A relativistic kinetic energy with a linear-plus-quartic potential in three dimensions

(a) A particle in three dimensions has H = √(p² + M²) + V with M = 1/2 and V = 2r⁴ − r/2 (ħ = c = 1). Enclose its lowest energy E₀ with angular momentum ℓ = 1.
(b) As in (a), with V = 2r⁴ − 2r.
(c) As in (a), with V = 2r⁴ − 4r.

Bounds are rounded outwards (lower ones down, upper ones up), and Kato's constant is rounded down. Gaps and percentages come from the rounded numbers as printed.

(a) Writing ψ = rYf(r), with Y a spherical harmonic, makes f a radial function in 5 dimensions, on which |p| acts as it does there. As e^(−t|p|) preserves positivity, Barta's |p| ≥ (|p|φ)/φ holds for φ > 0. On the Poisson kernel b(b² + r²)^(−3), and on its integral over b, |p| acts as −∂/∂b. By Cauchy–Schwarz, √(p² + M²) ≥ k|p| + M√(1 − k²) for 0 ≤ k ≤ 1.

Kato's inequality has the constant π/2 > 25/16 here, so |p| ≥ (25/16)/r. With k = 24/25 and U = V + (24/25)((25/16)/r),
  r(U − 9/4) = 2r⁵ − r²/2 − 9r/4 + 3/2 = (r − 3/4)²(2r³ + 3r² + 27r/8 + 221/128) + (147/128)(r − 19/28)² ≥ 0
so E₀ ≥ 9/4 + 7/50 = 239/100 = 2.39.

φ = (4/9 + r²)^(−2) gives |p| ≥ (8/3)/(4/9 + r²). With k = 24/25 and U = V + (24/25)((8/3)/(4/9 + r²)),
  (9r² + 4)(U − 11/4) = 18r⁶ + 8r⁴ − 9r³/2 − 99r²/4 − 2r + 301/25 = (r − 4/5)²(18r⁴ + 7325r³/256 + 10675r²/256 + 1405r/32 + 301/16) + 239r⁵/1280 + 3597r⁴/6400 ≥ 0
so E₀ ≥ 11/4 + 7/50 = 289/100 = 2.89.

φ = (1 + r²)^(−3) gives |p| ≥ (5 − r²)/(1 + r²). With k = 24/25 and U = V + (24/25)((5 − r²)/(1 + r²)),
  (r² + 1)(U − 59/20) = 2r⁶ + 2r⁴ − r³/2 − 391r²/100 − r/2 + 37/20 = (r − 4/5)²(2r⁴ + 16r³/5 + 146r²/25 + 1699r/250 + 1113/500) + (r − 13/20)² + 38r/3125 + 143/50000 ≥ 0
so E₀ ≥ 59/20 + 7/50 = 309/100 = 3.09.

Upper bound. The state f = e^(−a²r²/2) has ⟨H⟩ ≤ √(5a²/2 + 1/4) + 35/(2a⁴) − 4/(3√π·a), by concavity of the root. That is least near a = 2.09, and a = 2 gives E₀ ≤ √41/2 + 35/32 − 2/(3√π) < 3.92.

So 3.09 ≤ E₀ ≤ 3.92, a gap of 25% of the height above M + min V (3.38). Numerically (uncertified) E₀ ≈ 3.730. On the same scale the lower bounds 2.39, 2.89 and 3.09 miss it by 40%, 25% and 19%, and the upper by 5.6%.

(b) Kato's inequality has the constant π/2 > 25/16 here, so |p| ≥ (25/16)/r. With k = 24/25 and U = V + (24/25)((25/16)/r),
  r(U − 1) = 2r⁵ − 2r² − r + 3/2 = (r − 5/6)²(2r³ + 10r²/3 + 25r/6 + 91/48) + (317/432)(r − 1/2)² ≥ 0
so E₀ ≥ 1 + 7/50 = 57/50 = 1.14.

φ = (1 + r²)^(−2) gives |p| ≥ 4/(1 + r²). With k = 24/25 and U = V + (24/25)(4/(1 + r²)),
  (r² + 1)(U − 3/2) = 2r⁶ + 2r⁴ − 2r³ − 3r²/2 − 2r + 117/50 = r(r − 5/6)²(2r³ + 10r²/3 + 37r/6 + 161/27) + (2693/648)(r − 3/4)² + 361r/3888 + 67/28800 ≥ 0
so E₀ ≥ 3/2 + 7/50 = 41/25 = 1.64.

φ = (36/25 + r²)^(−3) gives |p| ≥ (6 − 5r²/6)/(36/25 + r²). With k = 24/25 and U = V + (24/25)((6 − 5r²/6)/(36/25 + r²)),
  (25r² + 36)(U − 5/3) = 50r⁶ + 72r⁴ − 50r³ − 185r²/3 − 72r + 84 = (r − 4/5)²(50r⁴ + 80r³ + 168r² + 838r/5 + 5023/75) + 32(r − 169/150)² + 2908/5625 ≥ 0
so E₀ ≥ 5/3 + 7/50 = 271/150 > 1.80.

Upper bound. The state f = e^(−a²r²/2) has ⟨H⟩ ≤ √(5a²/2 + 1/4) + 35/(2a⁴) − 16/(3√π·a), by concavity of the root. That is least near a = 1.97, and a = 2 gives E₀ ≤ √41/2 + 35/32 − 8/(3√π) < 2.80.

So 1.80 ≤ E₀ ≤ 2.80, a gap of 33% of the height above M + min V (3.04). Numerically (uncertified) E₀ ≈ 2.600. On the same scale the lower bounds 1.14, 1.64 and 1.80 miss it by 48%, 32% and 26%, and the upper by 6.6%.

(c) Kato's inequality has the constant π/2 > 25/16 here, so |p| ≥ (25/16)/r. With k = 24/25 and U = V + (24/25)((25/16)/r),
  r(U + 2/3) = 2r⁵ − 4r² + 2r/3 + 3/2 = (r − 9/10)²(2r³ + 18r²/5 + 243r/50 + 229/125) + 83r/3000 + 201/12500 ≥ 0
so E₀ ≥ −2/3 + 7/50 = −79/150 > −0.53.

φ = (36/25 + r²)^(−2) gives |p| ≥ (24/5)/(36/25 + r²). With k = 24/25 and U = V + (24/25)((24/5)/(36/25 + r²)),
  (25r² + 36)(U + 341/1250) = 50r⁶ + 72r⁴ − 100r³ + 341r²/50 − 144r + 78138/625 = (r − 9/10)²(50r⁴ + 90r³ + 387r²/2 + 877r/5 + 7259/50) + (165/8)(r − 3/5)² ≥ 0
so E₀ ≥ −341/1250 + 7/50 = −83/625 > −0.14.

φ = (9/4 + r²)^(−3) gives |p| ≥ (15/2 − 2r²/3)/(9/4 + r²). With k = 24/25 and U = V + (24/25)((15/2 − 2r²/3)/(9/4 + r²)),
  (4r² + 9)(U + 3/20) = 8r⁶ + 18r⁴ − 16r³ − 49r²/25 − 36r + 603/20 = (r − 9/10)²(8r⁴ + 72r³/5 + 8912r²/243 + 3100r/81 + 335/9) + 4648r⁴/6075 + 802r³/10125 ≥ 0
so E₀ ≥ −3/20 + 7/50 = −1/100 = −0.01.

Upper bound. The state f = e^(−a²r²/2) has ⟨H⟩ ≤ √(5a²/2 + 1/4) + 35/(2a⁴) − 32/(3√π·a), by concavity of the root. That is least near a = 1.84, and a = 9/5 gives E₀ ≤ √835/10 + 21875/13122 − 160/(27√π) < 1.22.

So −0.01 ≤ E₀ ≤ 1.22, a gap of 43% of the height above M + min V (2.84). Numerically (uncertified) E₀ ≈ 0.960. On the same scale the lower bounds −0.53, −0.14 and −0.01 miss it by 52%, 39% and 34%, and the upper by 9.2%.